Particular solutions in a notched hexagon

The vertices are A(0, 0), B(6, 0), C(7, 1), D(8, 7), E(5, 3) and F(1, 4), anticlockwise. Enclose the lowest eigenvalues of the continuum −∇² with hard walls.

Bounds are rounded outwards (lower ones down, upper ones up), and the relative error ε is rounded up.

In polar coordinates about a corner, with θ = 0 on the next side and continuous across the polygon, write [ν] = J_ν(1.07r) sin νθ. If ν is a multiple of 180°/angle, this vanishes on both adjacent sides. The sum u of the terms below solves −∇²u = 1.07²u exactly, and is fitted to be small on the walls. Every fit starts from an accurate finite-element estimate of the level.

corner | angle | terms | r, θ at (3.5, 1.5) | value there
A | 75.96° | −3.4[2.370] | 3.808, 23.2° | −1.1693
B | 135° | 0.67[4/3] − 1.79[8/3] + 1.72[4] | 2.915, 104.0° | 1.1007
C | 144.46° | −1.28[1.246] + 0.13[2.492] − 1.63[3.738] | 3.536, 91.3° | −0.0647
D | 27.41° | 2.18[6.568] | 7.106, −2.4° | −0.1971
E | 247.17° | 0.93[0.728] + 1.07[1.457] + 0.19[2.185] + 0.09[2.913] + 0.15[3.641] − 0.2[4.370] | 2.121, 59.0° | 0.9295
F | 90° | 1.52[2] + 0.73[4] | 3.536, 59.0° | 0.4031

side | u at its midpoint, corner by corner | proved bound on its size along the side
AB | −0.526 + 0.089 + 0.119 + 0.265 = −0.053 | 0.060
BC | 0.183 + 0.254 − 0.024 − 0.392 = 0.021 | 0.062
CD | −0.142 − 0.054 − 0.197 + 0.321 = −0.072 | 0.078
DE | 0.130 − 0.216 − 0.466 + 0.534 = −0.018 | 0.032
EF | −0.655 + 0.077 + 0.986 − 0.447 = −0.039 | 0.068
FA | 0.325 + 0.180 − 0.342 − 0.168 = −0.005 | 0.095

On the disc of radius 1.5 about (3.5, 1.5), the angular mean of u is 1.0022 J₀(1.07r), whose square integrates to 1.0022²π×1.5²(J₀² + J₁²), with J₀ = 0.4526 and J₁ = 0.5704 at the rim. So ‖u‖ ≥ 1.94. Then ε = (wall maximum)√area/‖u‖ ≤ 0.095√26.5/1.94 ≤ 0.26, and Moler–Payne puts a level between 1.07²/(1 ± ε), in [0.90, 1.55]. It is λ₁, since finite elements prove λ₂ ≥ 1.71. Longer sums, with the wavenumber refitted, give:

terms | relative error ε | lower | upper | time
24 | 0.0093 | 1.095 | 1.117 | 0.3 s
32 | 0.0014 | 1.1042 | 1.1074 | 0.5 s
40 | 8.0×10⁻⁵ | 1.10572 | 1.10591 | 0.5 s
48 | 1.2×10⁻⁵ | 1.105798 | 1.105825 | 0.5 s

With one corner left out and all 40 terms placed at the others, ε is 0.53 without E (ν = 0.728), 0.020 without B (ν = 4/3), 0.020 without C (ν = 1.246), 0.00096 without A (ν = 2.370), 7.4×10⁻⁵ without D (ν = 6.568) and 5.9×10⁻⁵ without F (ν = 2).

Higher levels are enclosed in the same way, and numbered by finite-element bounds on their neighbours.

level | the one before ≤ | the next ≥ | ε, 48 terms | enclosure
2 | 1.11 | 2.69 | 2.3×10⁻⁵ | 1.734409 to 1.734490
3 | 1.74 | 3.46 | 3.4×10⁻⁵ | 2.73020 to 2.73040
4 | 2.74 | 3.68 | 0.00011 | 3.52737 to 3.52816